Five strictly correlated electrons in an exponential cloud with a Gaussian core

In continuous three-dimensional space, five electrons have a density ρ that is the sum of a part ∝ exp(−r²), holding 1, and a part ∝ exp(−0.4r), holding 4. Pairs at distance d repel with w = 1/d. V is the least mean repulsion of any plan, a joint distribution of the 5 positions with density ρ.

Bounds on V and on integrals are rounded outwards (lower ones down, upper ones up), and percentages come from the printed numbers. The tangent's constant term is rounded down.

For a closed-form bound, project each position stereographically to a unit vector X in four dimensions, with r = 4.2 on the equator. Then 1/d = cc′/|X − X′| for c² = 8.4/(17.64 + r²). By its tangent in |X − X′|² near 1.6², 1/|X − X′| is at least 0.6933 + 0.2441 X·X′. The pair sums are squares of Σc and ΣcX less self-terms, and a mean square is at least the squared mean. With ∫ρc ≥ 2.182, ∫ρc² ≤ 1.092 and |∫ρcX| ≥ 0.33, this gives V ≥ ½[0.6933(2.182² − 1.092) + 0.2441(0.33² − 1.092)] ≥ 1.15.

Upper bounds. The mean number N(r) within r is 1, 2, … at r = 1.69, 4.32, 6.69, 9.80. Cut ρ into 2000 thin shells of equal weight, deal them into 400 equally likely configurations, optimize each one's angles and rotate it at random. Placing electrons at N(r) = t, 1 + t, 2 + t, … for 0 < t < 1 gives V ≤ 1.199542, the zigzag t, 2 − t, 2 + t, 4 − t, 4 + t gives 1.167380, and annealing the deal gives 1.165968 (4 s).

Lower bounds. Suppose w ≥ g = u(r) + u(r′) + Σ_{l≤L} K_l(r, r′) P_l(cos θ) at all radii and mutual angles θ, where each kernel K_l is positive semidefinite. Summed over all pairs and self-pairs, its term is a sum of squared multipole moments, which average at least those of ρ (zero for l > 0). So V ≥ 4∫ρu + ½∬ρρK₀ − ½Σ∫ρK_l(r, r). A semidefinite program finds g in 18 radial splines, and interval arithmetic checks it everywhere, lowering it slightly where needed. Gaps to the best plan are relative to its repulsion:
L | unknowns | V ≥ | gap | time | g at r = r′ = 5.5
0 | 171 | 1.034916 | 11% | 5 s | 0.091
1 | 342 | 1.165791 | 0.015% | 6 s | 0.123 + 0.037 cos θ
2 | 513 | 1.165805 | 0.014% | 7 s | 0.123 + 0.037 cos θ
3 | 684 | no gain | 0.014% | 8 s | 0.123 + 0.037 cos θ
4 | 855 | no gain | 0.014% | 11 s | 0.123 + 0.037 cos θ
Terms of g under 0.0005 in size are left out.

So 1.165805 ≤ V ≤ 1.165968. What follows is uncertified.

The bound's derivative approximates the Kantorovich potential v = δV/δρ; a trap −v would balance the repulsion. The last three columns are averages over the best plan, for an electron at r and for the count within r:
r | N(r) | ρ | v − v(16) | r² × outward force | distance to nearest neighbour | count's variance
0.69 | 0.20 | 0.12 | 0.665 | 0.02 | 4.4 | 0.16
1.2 | 0.64 | 0.049 | 0.633 | 0.11 | 3.8 | 0.23
1.8 | 1.06 | 0.012 | 0.581 | 0.31 | 3.4 | 0.05
3.2 | 1.55 | 0.0028 | 0.454 | 0.87 | 4.0 | 0.25
4.4 | 2.03 | 0.0018 | 0.361 | 1.36 | 4.8 | 0.23
5.5 | 2.51 | 0.0011 | 0.291 | 1.74 | 5.6 | 0.45
6.6 | 2.97 | 0.00073 | 0.234 | 2.05 | 6.5 | 0.63
7.9 | 3.45 | 0.00043 | 0.179 | 2.34 | 8.0 | 0.47
9.5 | 3.92 | 0.00023 | 0.126 | 2.61 | 9.4 | 0.36
12 | 4.43 | 8.4×10⁻⁵ | 0.0654 | 2.95 | 12 | 0.25
16 | 4.81 | 1.7×10⁻⁵ | 0 | 3.33 | 16 | 0.15

How closely the rounded series for g follow w at r = r′ = 5.5:
θ | w | L = 1 | L = 2
15° | 0.696 | 0.159 | 0.159
30° | 0.351 | 0.155 | 0.155
45° | 0.238 | 0.149 | 0.149
60° | 0.182 | 0.142 | 0.142
75° | 0.149 | 0.133 | 0.133
90° | 0.129 | 0.123 | 0.123
105° | 0.115 | 0.113 | 0.113
120° | 0.105 | 0.105 | 0.105
150° | 0.094 | 0.091 | 0.091
180° | 0.091 | 0.086 | 0.086

Each program's dual is a relaxed pair distribution. In any plan 5 + 2⟨Σ_{i<j} P_l(cos θ)⟩ is a mean square, but these distributions need to keep it nonnegative only for l ≤ L:
l | L = 1 | L = 2 | plan
1 | 0.6 | 0.6 | 0.6
2 | 0.3 | 0.4 | 0.3
3 | 7 | 8 | 8
4 | 7 | 7 | 7
5 | 2.3 | 2.4 | 2.9
6 | 7 | 7 | 6

Some of the plan's configurations, as radii and angles from the outermost, with their repulsion before rounding:
18 at 0°, 5.5 at 108°, 5.3 at 106°, 4.2 at 96°, 0.53 at 34°: repulsion 1.15
14 at 0°, 8.3 at 122°, 4.2 at 102°, 3.8 at 98°, 0.82 at 60°: repulsion 1.17
13 at 0°, 6.9 at 116°, 6.5 at 115°, 2.8 at 89°, 1.0 at 71°: repulsion 1.17
12 at 0°, 7.1 at 118°, 7.1 at 118°, 2.4 at 89°, 1.3 at 77°: repulsion 1.17
9.3 at 0°, 8.7 at 120°, 7.8 at 120°, 1.9 at 91°, 1.5 at 86°: repulsion 1.18